At which order in the interaction does each density-matrix bound fail? 3-hydroxycyclopropene (C₃H₄O), (6e, 6o)

The model geometry is C1, with these bond lengths in Å: C1–C2 1.30; C1–C3 1.49; C2–C3 1.49; C3–O 1.40; C1–H1 1.06; C2–H2 1.06; C3–H3 1.09; O–H4 0.96. Angles: O–C3–C1 120°, H3–C3–C1 121°, H1–C1–C3 146°, H2–C2–C3 145°, H4–O–C3 110°. Dihedrals: O–C3–C1–C2 −104°, C2–C3–C1–H1 177°, H3–C3–C1–C2 107°, H2–C2–C3–C1 −177°, H4–O–C3–C1 −77°. H is the Coulomb Hamiltonian of 6 electrons in the 6 active orbitals of a singlet CASSCF/cc-pVDZ solution, with 12 inner orbitals kept full. The orbitals listed are the canonical Hartree–Fock orbitals of this H. This finite model is defined by its integrals in double precision, and its lower bounds say nothing about the continuum.

Orbitals (main atomic weights):
1: σ(C1–C2, C2–H2); C2 2s 32%, H2 1s 28%, C2 2p 21%
2: σ(C1–C2, C2–H2); C2 2p 51%, C1 2p 27%
3: mixed; C1 2p 48%, C2 2p 47%
4: mixed; C2 2p 50%, C1 2p 49%
5: σ*(C2–H2); H2 1s 41%, C2 2s 32%
6: σ*(C1–C2, C2–H2); C2 2p 40%, C1 2p 19%, C1 2s 16%

The determinant Φ with occupations |222000⟩ lies at −190.6964 hartree. E is H's lowest singlet eigenvalue, in millihartree (mEh) from there, and −E will be called the correlation energy. Now let F be Φ's Fock operator and H(λ) = F + λ(H − F), with integrals again in double precision. E(λ) is its lowest singlet eigenvalue minus ⟨Φ|H(λ)|Φ⟩. How do the lower bounds on E(λ)/λ² depend on λ?

Energy bounds are rounded outwards (lower ones down, upper ones up). The gaps and percentages that follow come from the printed numbers.

⟨H⟩ is linear in the one- and two-electron density matrices (the moments), so its minimum under conditions that every state obeys is a lower bound, here certified in interval arithmetic. The minimizing moments are called the optimum. With annihilators a, occupations n = a†a and their total N, ⟨B†B⟩ ≥ 0 for any linear combination B of monomials aa (D), a†a† (Q) or a†a (G). For aaa (T1) or a†aa (T2), the three-electron terms cancel in ⟨B†B + BB†⟩ ≥ 0. The moments are spin-invariant, and obey the sum rules ⟨X(N − 6)⟩ = ⟨XS_z⟩ = 0 for X = 1 or a†a.

The orbital energies are −781, −619, −399, 291, 658, 902 mEh. As λ → 0, E/λ² tends to the MP2 energy. In it, moving electrons i,j → a,b gives −c(x² + y² − xy)/Δ, with the repulsion integrals x = (i,a|j,b) and y = (i,b|j,a), the rise Δ in orbital energies, and c = 1, 2 or 4 orderings of the indices. The largest terms are:
3,3 → 4,4: (3,4|3,4) = 141, so −141²/1380 = −14.4
2,3 → 4,6: (2,4|3,6) = 14 and (2,6|3,4) = 94, so −4×(14² + 94² − 14×94)/2211 = −14.0
1,2 → 5,6: (1,5|2,6) = −82 and (1,6|2,5) = −46, so −4×(82² + 46² − 82×46)/2960 = −6.8
1,3 → 4,5: (1,4|3,5) = −25 and (1,5|3,4) = −63, so −4×(25² + 63² − 25×63)/2129 = −5.7
1,1 → 5,5: (1,5|1,5) = 120, so −120²/2878 = −5.0
2,2 → 6,6: (2,6|2,6) = 118, so −118²/3042 = −4.6
2,3 → 4,5: (2,4|3,5) = 2 and (2,5|3,4) = 35, so −4×(2² + 35² − 2×35)/1967 = −2.4
From unrounded integrals, all terms add up to −58.00 (uncertified).

Bounds on E/λ², from above by the numerically exact full-CI state Ψ, with each gap as a share of that correlation energy. Pauli caps each spin orbital at one electron, and – was not solved.
λ | weight of Φ | upper | D+Pauli | DQ | DG | DQG | DQG+T1 | DQG+T1+T2
1/32 | 0.99997 | −58.369 | −22977 (39265%) | −210.3 (260%) | −62.90 (7.8%) | −60.58 (3.8%) | −58.588 (0.38%) | –
1/16 | 0.99989 | −58.751 | −11722 (19852%) | −211.5 (260%) | −63.34 (7.8%) | −61.00 (3.8%) | −58.970 (0.37%) | –
1/8 | 0.9995 | −59.5341 | −6102 (10150%) | −213.9 (259%) | −64.25 (7.9%) | −61.88 (3.9%) | −59.761 (0.38%) | −59.5346 (0.00084%)
1/4 | 0.9980 | −61.1888 | −3309 (5308%) | −219.4 (259%) | −66.20 (8.2%) | −63.75 (4.2%) | −61.448 (0.42%) | −61.1917 (0.0047%)
1/2 | 0.9910 | −64.9291 | −1936 (2882%) | −233.7 (260%) | −70.69 (8.9%) | −68.10 (4.9%) | −65.342 (0.64%) | −64.9501 (0.032%)
1 | 0.949 | −75.1505 | −1279 (1602%) | −274.7 (266%) | −83.36 (11%) | −80.57 (7.2%) | −76.291 (1.5%) | −75.3233 (0.23%)
2 | 0.361 | −135.715 | −942 (594%) | −593 (337%) | −148.07 (9.1%) | −144.30 (6.3%) | −137.95 (1.6%) | −136.201 (0.36%)
−1/2 | 0.9942 | −52.7276 | −2319 (4298%) | −196.3 (272%) | −56.55 (7.2%) | −54.631 (3.6%) | −53.083 (0.67%) | −52.7323 (0.0089%)
−1 | 0.981 | −48.4734 | −1371 (2728%) | −188.9 (290%) | −52.02 (7.3%) | −50.431 (4.0%) | −49.119 (1.3%) | −48.4947 (0.044%)
seconds at λ = 1 | – | – | 0.09 | 0.1 | 0.2 | 0.2 | 0.5 | 2.0

If a gap in E goes as λᵖ, then doubling λ multiplies the gap in E/λ² by 2ᵖ⁻².
conditions | λ | p
D+Pauli | 1/32 to 1/16 | 2 + log₂(11663.249/22918.631) = 1.0
DQ | 1/32 to 1/16 | 2 + log₂(152.749/151.931) = 2.0
DG | 1/32 to 1/16 | 2 + log₂(4.589/4.531) = 2.0
DQG | 1/32 to 1/16 | 2 + log₂(2.249/2.211) = 2.0
DQG+T1 | 1/32 to 1/16 | 2 + log₂(0.219/0.219) = 2.0
DQG+T1+T2 | 1/4 to 1/2 | 2 + log₂(0.0210/0.0029) = 4.9
To judge by these couplings: D+Pauli fails already at first order; DQ, DG, DQG and DQG+T1 get the second-order (MP2) term wrong; DQG+T1+T2 has an error that falls much faster than λ².

An eigenvalue is the least value of a condition's mean square over B with coefficients of norm 1. These are uncertified, like the moments below (– if above −10⁻⁵).
λ | 1/8 | 1/4 | 1/2 | 1 | 2 | −1/2 | −1
G at the DQ optimum | −0.0099 | −0.042 | −0.18 | −0.68 | −2.0 | −0.10 | −0.30
T1 at the DQG optimum | −0.00004 | −0.00015 | −0.00068 | −0.0040 | −0.039 | −0.00044 | −0.0013
T2 at the DQG optimum | −0.00006 | −0.00026 | −0.0011 | −0.0057 | −0.062 | −0.00067 | −0.0019

At λ = 1/4, the DQ optimum violates G, for example on orbitals 1, 2 [σ(C1–C2, C2–H2)]. Take B₁ = a†₂↑a₁↓ and B₂ = a†₁↑a₂↓.
rounded mean of | Ψ | DQ
B₁†B₁ = n₁↓(1−n₂↑) = n₁↓ − n₁↓n₂↑ | 0.0004 | 0.0000
B₂†B₂ = (1−n₁↑)n₂↓ = n₂↓ − n₁↑n₂↓ | 0.0003 | 0.0000
B₁†B₂ = a†₁↓a₂↑a†₁↑a₂↓ = −a†₁↑a†₁↓a₂↓a₂↑ | −0.0001 | −0.0015
In the last column B₁ has a mean square of about zero, which by Cauchy–Schwarz leaves no room for such a cross term. For B = B₁ + B₂, ⟨B†B⟩ = 0.0000 + 0.0000 − 2×0.0015 = −0.0030, against 0.0005 in Ψ.

At λ = 1/4, the DQG optimum violates T1, for example on orbitals 1 [σ(C1–C2, C2–H2)] and 3, 4 [mixed]. For B = a₄↑a₃↑a₁↑ (braces are anticommutators), {B†, B} = n₁↑n₃↑n₄↑ + (1−n₁↑)(1−n₃↑)(1−n₄↑) = 1 − n₁↑ − n₃↑ − n₄↑ + n₁↑n₃↑ + n₁↑n₄↑ + n₃↑n₄↑ has the mean 0.00001 in Ψ, but −0.00005 in that optimum.

At λ = 2, the DQ optimum violates G, for example on orbitals 3, 4 [mixed]. For B = a†₃↑a₄↑, B†B = (1−n₃↑)n₄↑ = n₄↑ − n₃↑n₄↑ has the mean 0.411 in Ψ, but −0.499 in that optimum.

At λ = 2, the DQG optimum violates T1, for example on orbitals 1, 2 [σ(C1–C2, C2–H2)] and 5 [σ*(C2–H2)]. Take B₁ = a₅↑a₂↓a₂↑ and B₂ = a₅↑a₁↓a₁↑.
rounded mean of | Ψ | DQG
{B₁†, B₁} = n₂↑n₂↓n₅↑ + (1−n₂↑)(1−n₂↓)(1−n₅↑) = 1 − n₂↑ − n₂↓ − n₅↑ + n₂↑n₂↓ + n₂↑n₅↑ + n₂↓n₅↑ | 0.133 | 0.123
{B₂†, B₂} = n₁↑n₁↓n₅↑ + (1−n₁↑)(1−n₁↓)(1−n₅↑) | 0.008 | −0.004
{B₁†, B₂} = [n₅↑ + (1−n₅↑)]a†₂↑a†₂↓a₁↓a₁↑ = a†₂↑a†₂↓a₁↓a₁↑ | 0.024 | 0.039
The last column's −0.004 for B₂ is already impossible, and the cross term makes it worse. For B = B₁ − 2B₂, ⟨B†B + BB†⟩ = 0.123 − 4×0.004 − 4×0.039 = −0.049, against 0.069 in Ψ.

At λ = −1, the DG optimum violates Q, for example on orbitals 1 [σ(C1–C2, C2–H2)] and 3, 4 [mixed]. Take B₁ = a†₄↑a†₄↓, B₂ = a†₃↑a†₃↓ and B₃ = a†₁↑a†₁↓.
rounded mean of | Ψ | DG
B₁†B₁ = (1−n₄↑)(1−n₄↓) = 1 − n₄↑ − n₄↓ + n₄↑n₄↓ | 0.9854 | 0.9856
B₂†B₂ = (1−n₃↑)(1−n₃↓) = 1 − n₃↑ − n₃↓ + n₃↑n₃↓ | 0.0061 | 0.0068
B₃†B₃ = (1−n₁↑)(1−n₁↓) = 1 − n₁↑ − n₁↓ + n₁↑n₁↓ | 0.0015 | 0.0017
B₁†B₂ = a₄↓a₄↑a†₃↑a†₃↓ = a†₃↑a†₃↓a₄↓a₄↑ | 0.0767 | 0.0806
B₁†B₃ = a₄↓a₄↑a†₁↑a†₁↓ = a†₁↑a†₁↓a₄↓a₄↑ | 0.0138 | 0.0270
B₂†B₃ = a₃↓a₃↑a†₁↑a†₁↓ = a†₁↑a†₁↓a₃↓a₃↑ | 0.0014 | −0.0012
For B = B₁ − 7B₂ − 6B₃, the last column gives ⟨B†B⟩ = 0.9856 + 49×0.0068 + 36×0.0017 − 14×0.0806 − 12×0.0270 − 84×0.0012 = −0.1732, against 0.2165 in Ψ.

The DQ gap is 24 times the DG gap with repulsion (λ = 1), and 40 times it with attraction (λ = −1).